The Ising ferromagnet in a field on a three-dimensional net with coordination 2, 3, 4 and 7, from its Lee–Yang zeros

The infinite net has sites A, B, C and D in each cell (r₁,r₂,r₃). The bonds are A–B, A–D, A–D(0,−1,0), B–C(−1,0,0), C–C(0,1,0), C–D, D–D(0,1,0), D–D(0,0,1) and their translates, where a bare letter means cell 0. Relative to all spins up, each bond of unlike spins has weight u = e^(−2βJ) = 2/3, and each down spin z = e^(−2βh) = 1/2. Bound p = lim (ln Z)/N per site.

Bounds, including that on the zeros' angle, are rounded outwards (lower ones down, upper ones up). Gaps come from the printed numbers.

By Lee and Yang all zeros lie at z = e^(iθ), so p is the mean of g(x) = ½ ln(1/4 + (1/2)x) over x = 2 − 2cos θ in [0, 4], and g's derivatives alternate in sign. The cluster expansion p = Σ bₖzᵏ gives cₖ = ⟨cos kθ⟩ = −k bₖ, and then ⟨x⟩ = 2 − 2c₁, ⟨x²⟩ = 6 − 8c₁ + 2c₂, and so on.

A cell has one site of coordination 2, one site of coordination 3, one site of coordination 4 and one site of coordination 7, eight bonds, one triangle and two four-rings. Expanding the density of down spins on Weitz's tree of self-avoiding walks gives, per cell of four sites:
4b₁ = u² + u³ + u⁴ + u⁷, so c₁ = −545/2187
4b₂ = u³ + (1/2)u⁴ − u⁵ − (1/2)u⁶ + (1/2)u⁸ + u⁹ − 2u¹⁰ − u¹¹ + 2u¹² − (5/2)u¹⁴, so c₂ ≈ −0.1128
4b₃ = (1/3)u⁶ − u⁷ + (10/3)u⁹ − 3u¹⁰ − 3u¹¹ + (4/3)u¹² + 5u¹³ + 6u¹⁴ − 14u¹⁵ − 9u¹⁶ + 16u¹⁷ + 5u¹⁸ − 16u¹⁹ + (31/3)u²¹, so c₃ ≈ 0.002955
4b₄ = (1/2)u⁶ + u⁷ − (3/4)u⁸ − u⁹ − (1/2)u¹⁰ − (17/4)u¹² + 4u¹³ + 25u¹⁴ − 12u¹⁵ − (163/4)u¹⁶ − 6u¹⁷ + (93/2)u¹⁸ + 52u¹⁹ − 96u²⁰ − 86u²¹ + (301/2)u²² + 79u²³ − 147u²⁴ − 31u²⁵ + 118u²⁶ − (209/4)u²⁸, so c₄ ≈ −0.04488
The next cₖ are about −0.0224, −0.00976, −0.0287, −0.0184, −0.0143.

For k = 0, 1, …, the moments mₖ = ⟨xᵏ⟩ begin 1, 5464/2187, then about 7.76799, 26.1164, 91.4563, 328.472. The means of (4 − x)xᵏ begin 3284/2187, then about 2.22561, 4.95552, 13.0094, 37.3531. These means, and the rules and series below, use the unrounded cₖ.

A Gauss, Radau or Lobatto rule replaces the spectrum by a few weighted nodes with the same moments up to order K, fixing none, one or both ends of x's range as nodes. The others are the roots of a polynomial that is orthogonal under the weight which vanishes at those ends. The rule integrates a Hermite interpolant of g, whose remainder has one sign, so rules with a node at 0 give lower bounds and the others upper bounds.
K = 1: Lobatto gives (821/2187) g(0) + 0.6246 g(4) ≈ −0.260 + 0.253, so p ≥ −0.007.
   Gauss gives g(2.498), so p ≤ 0.203.
K = 2: Radau gives 0.1964 g(0) + 0.8036 g(3.109) ≈ −0.136 + 0.237, so p ≥ 0.101.
   Radau gives 0.5964 g(1.482) + 0.4036 g(4) ≈ −0.003 + 0.164, so p ≤ 0.161.
K = 3: Lobatto gives 0.1255 g(0) + 0.5636 g(2.227) + 0.3109 g(4) ≈ −0.087 + 0.087 + 0.126, so p ≥ 0.126.
   Gauss, from the roots of x² − 4.3964x + 3.2160, gives 0.3819 g(0.9269) + 0.6181 g(3.469) ≈ −0.064 + 0.212, so p ≤ 0.148.
K = 4: Radau, from the roots of x² − 5.221x + 5.779, gives 0.08713 g(0) + 0.3997 g(1.593) + 0.5132 g(3.628) ≈ −0.0604 + 0.0091 + 0.1859, so p ≥ 0.1346.
   Radau, from the roots of x² − 3.4189x + 1.7672, gives 0.2703 g(0.6347) + 0.48692 g(2.7842) + 0.2428 g(4) ≈ −0.0766 + 0.1208 + 0.0984, so p ≤ 0.1426.

Gaps are relative to the last row's midpoint, p ≈ 0.139.
K | p ≥ | p ≤ | gap/p
5 | 0.1375 | 0.1408 | 2.4%
6 | 0.1386 | 0.1401 | 1.1%
7 | 0.13914 | 0.13972 | 0.42%
8 | 0.13933 | 0.13959 | 0.19%
9 | 0.13942 | 0.13954 | 0.086%
These rules and 9 exact moments took 5 s. Up to K = 1 the lower rules don't beat the trivial p ≥ 0. The cluster expansion begins with about 0.1246 + 0.01410 − 0.0001231 + 0.0007013 ≈ 0.1393. Over a range of z, K = 8 gives:
z | p ≥ | p ≤
1/10 | 0.025484 | 0.025485
1/4 | 0.065858 | 0.065859
1/2 | 0.13933 | 0.13959
3/4 | 0.2193 | 0.2262
9/10 | 0.259 | 0.290

The magnetization is M = ⟨(3/4)/(1/4 + (1/2)x)⟩. That function's derivatives have the opposite signs, so the K = 9 rules swap sides and give 0.6863 ≤ M ≤ 0.6885. The lowest node of the upper rule for p, x = 0.198, proves that zeros come within 0.449 radians of z = 1.